Raising a 2-RDM bound without knowing the answer: 6 electrons in 7 orbitals of the molecule BC(=O)S with the three bonds at B each 8° out of plane

The molecule CH₃BOS (SMILES BC(=O)S), with the three bonds at B each 8° out of plane. Bond lengths in Å: B–C 1.52; C–S 1.90; B–H5 1.17. We keep 6 electrons in 7 localized RHF/6-31G orbitals, and freeze the other 32. Filled in the mean field: 1 = σ(B–C), 2 = σ(C–S), 3 = σ(B–H5). Empty: 4 = p(B), 5 = σ*(C–S), 6 = σ*(B–C), 7 = σ*(B–H5).

H = Σ h_pq E_pq + ½ Σ (pq|rs)(E_pq E_rs − δ_qr E_ps), where E_pq = a_p†a_q + b_p†b_q, and a and b annihilate up and down electrons. Our bounds are for this finite model, defined by these rounded integrals, with h_pq = h_qp, (pq|rs) = (qp|rs) = (rs|pq) and all others zero. Repulsion integrals under 15 were replaced by their mean field. All energies are in millihartree.
h11 = −2969, h22 = −2422, h33 = −2388, h44 = −1988, h55 = −1827, h66 = −1885, h77 = −1582, h12 = −203, h13 = −92, h15 = −65, h16 = 86, h17 = −42, h23 = 2, h24 = −24, h25 = −280, h26 = 71, h36 = −108, h37 = −143, h45 = −9, h46 = −39, h47 = −45, h56 = 46, h57 = 15, h67 = −58
(11|11) = 697, (11|22) = 395, (11|33) = 342, (11|44) = 402, (11|55) = 431, (11|66) = 585, (11|77) = 356, (22|22) = 526, (22|33) = 226, (22|44) = 287, (22|55) = 471, (22|66) = 351, (22|77) = 231, (33|33) = 626, (33|44) = 408, (33|55) = 218, (33|66) = 378, (33|77) = 594, (44|44) = 483, (44|55) = 269, (44|66) = 422, (44|77) = 415, (55|55) = 496, (55|66) = 382, (55|77) = 222, (66|66) = 549, (66|77) = 389, (77|77) = 607
(12|12) = 26, (14|14) = 19, (15|15) = 31, (16|16) = 126, (24|24) = 20, (25|25) = 119, (34|34) = 35, (36|36) = 23, (37|37) = 143, (46|46) = 32, (47|47) = 29, (56|56) = 20, (67|67) = 23
(11|16) = −79, (11|25) = 119, (11|26) = −16, (11|36) = 37, (11|37) = 66, (11|45) = −20, (11|46) = 18, (11|67) = 15, (22|12) = 41, (22|15) = 33, (22|16) = −63, (22|24) = −48, (22|25) = 17, (22|36) = 18, (22|37) = 30, (22|46) = 22, (33|13) = 15, (33|16) = 60, (33|17) = 21, (33|24) = 36, (33|25) = 25, (33|26) = −20, (33|37) = −49, (33|67) = 19, (44|16) = 62, (44|24) = 39, (44|25) = 21, (44|26) = −17, (44|37) = 77, (44|46) = 16, (55|12) = 26, (55|15) = 20, (55|16) = −99, (55|24) = −42, (55|25) = 74, (55|36) = 20, (55|37) = 27, (55|45) = −18, (55|46) = 16, (66|16) = −31, (66|24) = 19, (66|25) = 97, (66|26) = −17, (66|36) = 24, (66|37) = 71, (66|45) = −21, (77|16) = 64, (77|17) = 16, (77|24) = 36, (77|25) = 26, (77|26) = −20, (77|37) = −61
(12|15) = 25, (12|56) = −16, (14|46) = 22, (15|56) = −21, (16|24) = 25, (16|25) = −50, (16|37) = 19, (17|67) = 15, (25|45) = −27, (34|46) = 15, (34|47) = 28, (36|67) = 18

We want a good lower bound on the energy E of the lowest singlet, and will compare with a trial state only at the end. The variational 2-RDM (two-electron reduced density matrix) lower bound, or bootstrap, is a semidefinite program. Its unknowns are the one- and two-body moments (expectation values), and it minimizes ⟨H⟩ under conditions that the true state meets. The moments that it finds, the minimizer, need not be those of any state. They can be taken real, and averaged over spin rotations. We start with the sum rules ⟨N⟩ = 6, ⟨E_pq N⟩ = 6⟨E_pq⟩ and ⟨S²⟩ = 0, and with ⟨O†O⟩ ≥ 0 for every O that removes two electrons (the P condition), adds two (Q) or moves one (G). At each step we try further conditions, going on to larger ones, up to a limit, if none gains much. We shortlist them by their results, and from that list keep the cheapest that gains at least half as much as the best.

For orbital 1, say, α1 = a1†a1, β1 = b1†b1, α1′ = 1 − α1, n1 = E11, m1 = 2 − n1, S1 is its spin, and s1 projects on single occupation. Numbers are computed in floating point unless they are called proved. Proved bounds are rounded outwards. Unproved energies and gains can be off by 1 in their last digit, as we round them so that they add up. Working uses the printed numbers, an expectation value given without working uses the unrounded moments, and a 0 may be a small number rounded.

Step 1. P, Q and G give −9951.803. We show a few of the moments, rounded, in units of 10⁻⁴.
moment | meaning | minimizer
m2 | holes in σ(C–S) | 231
n5 | electrons in σ*(C–S) | 222
m3 | holes in σ(B–H5) | 192
m2n5 | holes in σ(C–S) times electrons in σ*(C–S) | 414
m3n7 | holes in σ(B–H5) times electrons in σ*(B–H5) | 302
m3n5 | holes in σ(B–H5) times electrons in σ*(C–S) | 275
S1·S6 | spin correlation of σ(B–C) and σ*(B–C) | −27
S2·S5 | spin correlation of σ(C–S) and σ*(C–S) | −16
S2·S4 | spin correlation of σ(C–S) and p(B) | −5
E52² | a pair from σ(C–S) to σ*(C–S) | −1889
E73² | a pair from σ(B–H5) to σ*(B–H5) | −1686
E61² | a pair from σ(B–C) to σ*(B–C) | −1263

Erdahl's T1 condition is ⟨O†O + OO†⟩ ≥ 0 for any sum O of products of three annihilators. The three-body terms cancel. T2 is like T1, but for products of a creator followed by two annihilators. The negative eigenvalues of the whole T1 matrix, over spin orbitals, add up to −835 in those units, with most weight on products of the orbitals 125 (11%), 355 (10%), 227 (8%) and 335 (7%). Those of T2 add up to −5013, led by 2†35 (6%), 5†27 (6%), 5†25 (3%) and 7†35 (3%).

To find the numbered tests, we scan thousands of simple inequalities at the minimizer, and pick a few that it breaks, favouring short ones with a large estimated gain.

(1) X = α1′ + α2′ − α5 takes integer values, so X(X − 1) ≥ 0.
⟨½X(X − 1)⟩ = ⟨α5 + α1′α2′ − α1′α5 − α2′α5⟩ = 111 + 18 − 26 − 109 = −6, which is impossible.

(2) This tests the amplitude for moving a pair from σ(C–S) to σ*(C–S) with the T2 operators u = b6†a2a5, v = b5†a2a6 and w = b2†a5a6, writing (u,v) for ⟨u†v + vu†⟩.
(u,u) = ⟨α2α5β6′ + α2′α5′β6⟩ = ⟨α5 − α2′α5 + α2′β6 − α5β6⟩ = 111 − 109 + 16 − 21 = −3, which is already impossible
(v,v) = ⟨α2β5′α6 + α2′β5α6′⟩ = ⟨α6 + α2′β5 − α2′α6 − β5α6⟩ = 66 + 98 − 15 − 21 = 128
(w,w) = ⟨β2′α5α6 + β2α5′α6′⟩ = ⟨1 − β2′ − α5 − α6 + β2′α5 + β2′α6 + α5α6⟩ = 10000 − 116 − 111 − 66 + 98 + 16 + 19 = 9840
(u,v) = ⟨−a6†b6†b5a5⟩ = −10
(u,w) = ⟨a6†b6†b2a2⟩ = 80
(v,w) = ⟨−a5†b5†b2a2⟩ = 944
For O = 20u + 8v − w, (O,O) = 400(−3) + 64(128) + 9840 + 320(−10) − 40(80) − 16(944) = −4672, which is impossible.

T2′ extends T2 by letting each of its two squares add its own single annihilators, on any of the same orbitals, to O. Braces limit O to some orbitals. Three sets in braces give the orbitals for each of O's three factors. Doublet or quartet limits O to that spin. We can ask that a few orbitals have a positive reduced density matrix, with only the electron numbers and spins that the other orbitals can complete. Its higher moments are new unknowns, shared with any other condition on those orbitals.
A condition's cost is its number of Lagrange multipliers: one for an equation or inequality, and r(r + 1)/2 for each spin block with r rows, which makes 3724 for P, Q and G. Its least eigenvalue is that of its matrix at the current minimizer, in the moments' units, with a row for each distinct product of operators. Its gain is the rise in the bound when we add it and solve again. A density matrix has a row for each allowed state. Higher moments are chosen to make the least eigenvalue as large as possible, even where kept conditions share them.
To search for good orbitals for a type of condition, we estimate the gains of many choices, solve with up to three of the most promising, and list the best. Other candidates may just take the orbitals of a numbered test. In all we solve with 18 conditions, and list 9.
condition | cost | least eigenvalue | gain
(2) alone | 1 | – | 0.099
(1) for every choice of orbitals | 35 | – | 0.054
T1 on {2,4,5} | 37 | −6.5 | 0.168
density matrix of {1,2,5} | 105 | −0.66 | 0.302
quartet T1 on {1,2,3,4,5,6} | 210 | −12 | 0.343
T2 on {2,5,6}†{2,5}{5,6} | 276 | −11 | 0.137
quartet T2 on {1,2,5,6} | 300 | −16 | 0.530
T2′ on {2,5,6}†{1,2}{1,2,5} | 573 | −12 | 0.214
T2 on {2,5,6}†{2,6}{1,2,5} | 681 | −13 | 0.248
We keep the density matrix of {1,2,5}, and the bound rises to −9951.501.

Step 2. The unit is now 10⁻⁵. From here on we mostly pick moments that have changed a lot, or that a test below depends on.
moment | meaning | last minimizer | minimizer
n4 | electrons in p(B) | 649 | 603
n6n7 | electrons in σ*(B–C) times electrons in σ*(B–H5) | 451 | 420
S1·S7 | spin correlation of σ(B–C) and σ*(B–H5) | −7 | −45
S6·S7 | spin correlation of σ*(B–C) and σ*(B–H5) | −3 | 33
E21 | an electron from σ(B–C) to σ(C–S) | 420 | 461

The negative eigenvalues of T1 add up to −7189, led by 355 (11%), 227 (8%), 125 (8%) and 335 (7%). Those of T2 add up to −44665, led by 2†35 (7%), 5†27 (5%), 5†25 (3%) and 7†35 (2%).

(3) X = β4 + α6 + β7 − α3′ takes integer values, so X(X − 1) ≥ 0.
⟨½X(X − 1)⟩ = ⟨α3′ − α3′β4 − α3′α6 − α3′β7 + β4α6 + β4β7 + α6β7⟩ = 970 − 221 − 234 − 757 + 84 + 29 + 94 = −35, which is impossible.

(4) The spin of σ*(B–C) can couple to p(B) only while that holds one electron, and S4·S6 is −¾ in a singlet and ¼ in a triplet. So S4·S6 ≤ ¼ s4.
⟨¼ s4 − S4·S6⟩ = ¼(52) − 31 = −18, which is impossible.

We solve with 18 conditions, and list 10.
condition | cost | least eigenvalue | gain
(3) alone | 1 | – | 0.016
(4) alone | 1 | – | 0.004
density matrix of {4,6} | 15 | −10 | 0.006
quartet T2 on {1,2,5,6} | 300 | −96 | 0.293
quartet T2 on {1,3,6,7} | 300 | −126 | 0.266
quartet T1 | 630 | −107 | 0.342
T2 on {3,6,7}†{3,6}{1,2,6} | 681 | −114 | 0.182
T1 on {1,2,4,5,6} | 875 | −154 | 1.064
T2′ on {1,2,4,5}†{2,5}{2,4,5} | 898 | −139 | 0.246
density matrix of {3,4,6,7} | 902 | −3.1 | 0.391
We keep T1 on {1,2,4,5,6}, and the bound rises to −9950.437.

Step 3. The unit is now 10⁻⁴.
moment | meaning | last minimizer | minimizer
m1 | holes in σ(B–C) | 145 | 137
m3 | holes in σ(B–H5) | 194 | 182
m2n4 | holes in σ(C–S) times electrons in p(B) | 82 | 45
n4n5 | electrons in p(B) times electrons in σ*(C–S) | 55 | 20
E73² | a pair from σ(B–H5) to σ*(B–H5) | −1687 | −1693

The negative eigenvalues of T1 add up to −742, led by 355 (13%), 227 (13%), 335 (9%) and 127 (7%). Those of T2 add up to −4469, led by 5†27 (9%), 2†35 (8%), 7†35 (5%) and 3†27 (4%).

(5) This tests the amplitude for moving an electron from σ(B–C) to σ(B–H5) with the T2 operators u = b3†a3a6 and v = b3†a1a6.
(u,u) = ⟨α3β3′α6 + α3′β3α6′⟩ = ⟨α3′ − α3′β3′ − α3′α6 + β3′α6⟩ = 91 − 89 − 19 + 17 = 0
(v,v) = ⟨α1β3′α6 + α1′β3α6′⟩ = ⟨α1′ − α1′β3′ − α1′α6 + β3′α6⟩ = 68 − 25 − 59 + 17 = 1
(u,v) = ⟨−a3†a1 + a3†a1β3′ + a3†a1α6⟩ = −14 + 5 + 2 = −7
For O = 4u + 3v, (O,O) = 16(0) + 9(1) + 24(−7) = −159, which is impossible.

We solve with 24 conditions, and list 12.
condition | cost | least eigenvalue | gain
(5) alone | 1 | – | 0.035
T2 on {3}†{6}{1,3} | 13 | −6.6 | 0.041
quartet T1 on {1,2,3,4,6,7} | 210 | −9.5 | 0.071
T1 on {3,4,6,7} | 220 | −5.3 | 0.173
quartet T2 on {1,3,6,7} | 300 | −13 | 0.302
density matrix of {3,4,6,7} | 902 | −0.29 | 0.310
T2 on {1,3,5,6,7}†{3,7}{3,6,7} | 940 | −22 | 0.115
T2′ on {1,3,6,7}†{1,3}{6,7} | 956 | −9.6 | 0.228
density matrices of {1,3,6,7} and {3,4,6,7} | 1804 | −0.66 | 0.631
quartet T2 on {1,3,6,7}†{1,3,5,6,7}{2,3,5,6,7} | 1830 | −30 | 0.343
T2 on {2,3,5,7}†{2,5,7}{2,3,5,7} | 2130 | −93 | 0.022
T1 on {1,3,4,5,6,7} | 2695 | −33 | 0.446
We keep the density matrices of {1,3,6,7} and {3,4,6,7}, and the bound rises to −9949.806.

Step 4. The unit is now 10⁻⁵.
moment | meaning | last minimizer | minimizer
n4 | electrons in p(B) | 494 | 431
n7 | electrons in σ*(B–H5) | 1544 | 1480
m1m3 | holes in σ(B–C) times holes in σ(B–H5) | 1028 | 178
m1n7 | holes in σ(B–C) times electrons in σ*(B–H5) | 778 | 76
E73E16 | electrons from σ(B–H5) to σ*(B–H5) and from σ*(B–C) to σ(B–C) | 525 | 455

The negative eigenvalues of T1 add up to −4498, led by 227 (23%), 355 (21%), 335 (13%) and 277 (9%). Those of T2 add up to −32098, led by 5†27 (13%), 2†35 (12%), 7†35 (6%) and 3†27 (6%).

(6) This tests the amplitude for moving a pair from σ(C–S) to σ*(C–S) with the T2 operators u = b5†a2b7 and v = b2†a5b7.
(u,u) = ⟨α2β5′β7 + α2′β5β7′⟩ = ⟨β7 + α2′β5 − α2′β7 − β5β7⟩ = 740 + 909 − 632 − 630 = 387
(v,v) = ⟨β2′α5β7 + β2α5′β7′⟩ = ⟨1 − β2′ − α5 − β7 + β2′α5 + β2′β7 + α5β7⟩ = 100000 − 1110 − 1091 − 740 + 909 + 634 + 627 = 99229
(u,v) = ⟨−a5†b5†b2a2⟩ = 9343
For O = 10u − v, (O,O) = 100(387) + 99229 − 20(9343) = −48931, which is impossible.

(7) X = α2′ + β4 − α4 takes integer values, so X(X − 1) ≥ 0.
⟨½X(X − 1)⟩ = ⟨α4 − α2′α4 + α2′β4 − α4β4⟩ = 215 − 124 + 91 − 192 = −10, which is impossible.

We solve with 17 conditions, and list 12. From a long list like this one we also drop some at random, but never the best of all.
condition | cost | least eigenvalue | gain
(7) alone | 1 | – | 0.004
(6) alone | 1 | – | 0.005
(6) with any coefficients | 3 | −488 | 0.005
(7) for every choice of orbitals | 42 | – | 0.004
density matrices of {2,3,5}, {2,3,7}, {2,4,5} and {2,5,7} | 420 | −66 | 0.065
quartet T1 | 630 | −55 | 0.020
quartet T2 on {1,2,4,5,6} | 1275 | −48 | 0.133
T1 on {1,3,4,5,6,7} | 2695 | −291 | 0.048
T2′ on {1,2,4,5} | 2928 | −61 | 0.063
all of T1 | 6958 | −523 | 0.180
T2 on {1,2,3,5,6}†{2,3,5,7}{1,2,3,5,7} | 8535 | −818 | 0.020
T2′ on {2,4,5,6}†{2,4,6,7}{1,2,5,6,7} | 10912 | −507 | 0.120
The last addition has cut the gain of T1 on {1,3,4,5,6,7} from 0.446 to 0.048. We keep quartet T2 on {1,2,4,5,6}, and the bound rises to −9949.673.

We stop here, as the conditions' gains have become small next to their total so far.

How much is still missing? The bound has risen by 2.130, while the sum of T2's negative eigenvalues, in units of 10⁻³, has gone from −501 to −333. But that sum can't see what T2 itself misses, so a small one doesn't mean a small gap. To know, we need an upper bound.
A configuration lists the number of electrons in each orbital. The upper bound comes from a trial state, here the lowest singlet eigenvector, at −9949.190. Its main configurations, with their weights rounded down, are 2220000 97.4%, 2020200 0.86%, 2200002 0.69%, 0220020 0.35%, 1120110 0.22%, 2202000 0.09%. So the gap was 2.613 and is now 0.483, with 82% of it closed.

These four additions cost 4059. Leaving out each addition in turn would lose 0.000, 0.092, 0.614 and 0.133. So the density matrix of {1,2,5} could now be dropped. For comparison, P, Q and G would leave 0.590 with all of T1 at a cost of 6958, or 0.040 with all of T2′ at a cost of 74781.

For the conditions that we kept, the Lagrange multipliers write H as a constant plus terms with nonnegative expectation values (a sum-of-squares certificate, too long to print). Rounding them and the trial state, checking in exact arithmetic and rounding the result outwards proves −9949.674 ≤ E ≤ −9949.190.
Evaluating the certificate in the trial state shows where the remaining gap is, rounded so as to add up: 0.038 in P, 0.040 in Q, 0.195 in G, 0.065 in T1 on {1,2,4,5,6}, 0.086 in the density matrices of {1,3,6,7} and {3,4,6,7} and 0.059 in quartet T2 on {1,2,4,5,6}. The other condition has under 0.001.